Onsager's bound for 90 line charges in a quartic trap

90 classical line charges (or point vortices) move in a plane, each of charge q = 1. A pair at distance r has the energy −qq′ ln r, and the trap gives each particle ρ⁴/4 − 2ρ²/2, where ρ is its distance from the centre. Enclose the lowest energy E₀.

Bounds are rounded outwards (lower ones down, upper ones up). Gaps come from the printed bounds.

Onsager's idea is to smear each charge over a disc of radius a. By Newton's theorem that can only lower the repulsions, and it adds the self-energy q²(1/8 − ½ ln a). The result is a charged fluid, whose energy is convex in its density, so it can't lie below the fluid's equilibrium.

Averaging over the disc takes ρ² to ρ² + (1/2)a² and ρ⁴ to ρ⁴ + 2a²ρ² + (1/3)a⁴. With a = 0.28 (the best in a scan by steps of 0.01), a disc in the well W = ρ⁴/4 − 2.0784ρ²/2 thus has the true trap energy minus 0.040224. In equilibrium Gauss's law puts the charge y = ρW′ = ρ⁴ − 2.0784ρ² within ρ, so the fluid runs from ρ = 1.4417 to R = 3.25312, where y = 90. Its energy ∫ (−y ln ρ + W) dy is the rise of 0.1875ρ⁸ − 1.2124ρ⁶ + 1.6199ρ⁴ between them, less 4050 ln R, which is −3680.79 with the unrounded edges and coefficients. Correcting 90 trap energies, and removing 90 self-energies of 0.76148, gives E₀ ≥ −3745.71. These other radii do worse:
a | coefficient of ρ²/2 | inner edge | outer edge | self-energy | lower bound
0.08 | −2.0064 | 1.416 | 3.247 | 1.3879 | −3781.3
0.18 | −2.0324 | 1.426 | 3.249 | 0.9824 | −3752.3
0.38 | −2.1444 | 1.464 | 3.259 | 0.6088 | −3751.1
0.48 | −2.2304 | 1.493 | 3.266 | 0.492 | −3765.4
0.68 | −2.4624 | 1.569 | 3.286 | 0.3178 | −3816.5

The best of 300 numerical descents gives −3745.71 ≤ E₀ ≤ −3743.74. Its particles lie at these ρ:
fluid | crystal | 2a | median distance to the nearest particle
1.44–3.25 | 17 at 2.00, 30 at 2.56–2.61, 43 at 3.04–3.05 | 0.56 | 0.48

Overlapping discs account for 12.2% of the gap (uncertified, from unrounded values): 120 pairs within 0.56, the closest at 0.43. The rest is the smeared crystal's energy above the fluid's. Relative to Σq² = 90, the gap is 2.2%.